The best shape of cluster for the Hubbard model on the zigzag ladder at n = 1

Spin-½ electrons move on an infinite one-dimensional lattice. The bonds are of two types:
  α (first neighbours): j–(j+1)
  β (second neighbours): j–(j+2)
Each site has four bonds.

  H = −Σ_bonds t T_ij + Σ_sites U d_i,

with T_ij = Σ_σ (c†_iσ c_jσ + h.c.), n_i = n_i↑ + n_i↓ and d_i = n_i↑ n_i↓. Here t = 1 and U = 16. There is n = 1 electron per site, and e is the ground-state energy per site.

Which of these clusters of five sites gives the highest lower bound on e?
  (a) 0 1 3 5 7
  (b) 0 2 3 5 7
  (c) 0 1 3 5 6
  (d) 0 1 3 4 6
  (e) 0 1 2 4 6
  (f) 0 2 3 4 6
  (g) 0 1 2 4 5
  (h) 0 1 2 3 5
  (i) 0 1 2 3 4

Bounds are rounded outwards (lower ones down, upper ones up). Gaps come from the printed numbers.

Averaging a ground state over the lattice's symmetries keeps its energy and gives equivalent terms equal means. So if a cluster operator h has the same total coefficient, for each type of term, as one cell of H − μ Σ n_i, then e − μ = ⟨h⟩, which is at least the lowest level λ of h over all sectors of particle number and Sᶻ. Each bound has its own best μ, and a cluster's means refer to a mixture of the lowest states of h with the right density. A cell has one α bond and one β bond, so with the sites numbered as listed, equal weights are:
cluster | bonds | shape | weight of a bond (α, β) | of a site
(a) | α 12, β 23 34 45 | path | 1, 1/3 | 1/5
(b) | α 23, β 12 34 45 | path | 1, 1/3 | 1/5
(c) | α 12 45, β 23 34 | path | 1/2, 1/2 | 1/5
(d) | α 12 34, β 23 45 | path | 1/2, 1/2 | 1/5
(e) | α 12 23, β 13 34 45 | triangle, two dangling sites | 1/2, 1/3 | 1/5
(f) | α 23 34, β 12 24 45 | triangle, two dangling sites | 1/2, 1/3 | 1/5
(g) | α 12 23 45, β 13 34 | triangle, two dangling sites | 1/3, 1/2 | 1/5
(h) | α 12 23 34, β 13 24 45 | two triangles, one dangling site | 1/3, 1/3 | 1/5
(i) | α 12 23 34 45, β 13 24 35 | three triangles | 1/4, 1/3 | 1/5

Upper bounds come from trial states. Uncorrelated sites, filled at random so as to minimize just the on-site terms, have energy 0. A Hartree–Fock state in a quadrupled cell (local spins up to 0.49, hardly any net spin) gives e ≤ −0.1856. Matrix-product states of bond dimension 16, 40 and 100 give e ≤ −0.2288, −0.2377 and −0.2381. A gap is the distance from a lower bound to −0.2381, relative to the energy 0.2381 gained over the uncorrelated sites.

Each bound is at its best μ. N lists the particle numbers in one optimal mixture, with uncertified probabilities.
cluster | equal weights | optimized weights | gap | N | seconds
(a) | −1.1971 | −0.7931 | 233% | 4 (0.02), 5 (0.96), 6 (0.02) | 0.2
(b) | −1.1666 | −0.7202 | 202% | 4 (0.01), 5 (0.98), 6 (0.01) | 0.1
(c) | −0.8396 | −0.7551 | 217% | 5 | <0.1
(d) | −0.8396 | −0.6903 | 190% | 5 | 0.1
(e) | −0.6233 | −0.4153 | 74% | 4 (0.014), 5 (0.972), 6 (0.014) | 0.2
(f) | −0.6144 | −0.3919 | 65% | 5 | 0.1
(g) | −0.6163 | −0.4154 | 74% | 4 (0.014), 5 (0.971), 6 (0.015) | 0.3
(h) | −0.4487 | −0.3561 | 50% | 5 (0.99), others (0.01) | 0.2
(i) | −0.4054 | −0.3056 | 28% | 5 | 0.1

Cluster (i) is best either way. Here a cluster with more bonds always gives the better optimized bound. Reweighting helps (b) most, by 0.4464.

The weights of (a), at μ = 8, round to
  h = −T_12 − 0.88 T_23 − 0.1 T_34 − 0.02 T_45 + 1.37 d_1 + 12.71 d_2 + 1.74 d_3 + 0.18 d_4 − 0.69 n_1 − 6.35 n_2 − 0.87 n_3 − 0.09 n_4.
With 0, 1, 2, … electrons the lowest levels are about 0.00, −6.65, −8.07, −8.68, −8.792, −8.793, −8.792, −8.68, −8.07, −6.66, 0.00. The proved minimum gives e ≥ −8.7932 + 8 = −0.7932. A separate certificate, not shown, has less rounded coefficients, and its own minimum over all particle numbers gives −0.7931.

The weights of (h), at μ = 7.92, round to
  h = −0.18 T_12 − 0.36 T_23 − 0.46 T_34 − 0.15 T_13 − 0.53 T_24 − 0.32 T_45 + 0.25 d_1 + 4.05 d_2 + 3.17 d_3 + 8.56 d_4 − 0.03 d_5 − 0.14 n_1 − 1.98 n_2 − 1.5 n_3 − 4.32 n_4 + 0.02 n_5.
The levels are about 0.00, −4.55, −6.92, −8.11, −8.279, −8.277, −8.271, −8.13, −6.54, −4.28, 0.16. The proved minimum gives e ≥ −8.2788 + 7.92 = −0.3588. A separate certificate with less rounded coefficients gives −0.3561.

For (i), at μ = 6.92, h is the sum over rows of the coefficient times the average of the operators.
operators | equal share | mean at equal shares (uncertified) | optimized coefficient, rounded
T_ij on α bonds, total −1:
  T_12, T_45 | 1/2 | 0.18 | −0.21
  T_23, T_34 | 1/2 | 0.14 | −0.79
T_ij on β bonds, total −1:
  T_13, T_35 | 2/3 | 0.55 | −0.91
  T_24 | 1/3 | 0.71 | −0.09
d_i, total 16:
  d_1, d_5 | 2/5 | 0.02 | 1.9
  d_2, d_4 | 2/5 | 0.02 | 1.98
  d_3 | 1/5 | 0.03 | 12.12
n_i, total −6.92:
  n_1, n_5 | 2/5 | 1.00 | −0.72
  n_2, n_4 | 2/5 | 1.00 | −0.44
  n_3 | 1/5 | 1.00 | −5.76
The levels are about 0.00, −5.89, −6.65, −6.99, −7.182, −7.226, −6.76, −6.04, −5.22, −4.32, 2.16. The proved minimum gives e ≥ −7.2259 + 6.92 = −0.3059. A separate certificate with less rounded coefficients gives −0.3056. Equal weights let ⟨T_24⟩ exceed ⟨T_13⟩ by 0.16, and the optimum brings both to about 0.43.

The gap 0.0675 of (i) splits among the terms of H by the difference of their uncertified means:
term | coefficient per site | mean in the bound | in the best trial state | part of the gap
T_ij on α bonds | −1 | 0.19532 | 0.17116 | 0.0242
T_ij on β bonds | −1 | 0.43103 | 0.29007 | 0.1410
d_i | 16 | 0.02005 | 0.01394 | −0.0978
These approximate parts add up to 0.0674.

Two shapes can share H, each adding its own λ. Pairing (i) with (a), (b), (c), (d), (e), (f), (g) or (h) gains nothing at this precision.

Result: −0.3056 ≤ e ≤ −0.2381, a gap of 28%. The lower bound comes from the separate certificate for cluster (i). The best mean-field energy found, −0.1856, is too high by 0.0525 to 0.1200.

With U set to zero, the optimized bounds become (a) −2.8094, (b) −2.7321, (c) −2.7321, (d) −2.6667, (e) −2.0691, (f) −2.0678, (g) −2.0691, (h) −1.8827 and (i) −1.8146, so the lead is unchanged.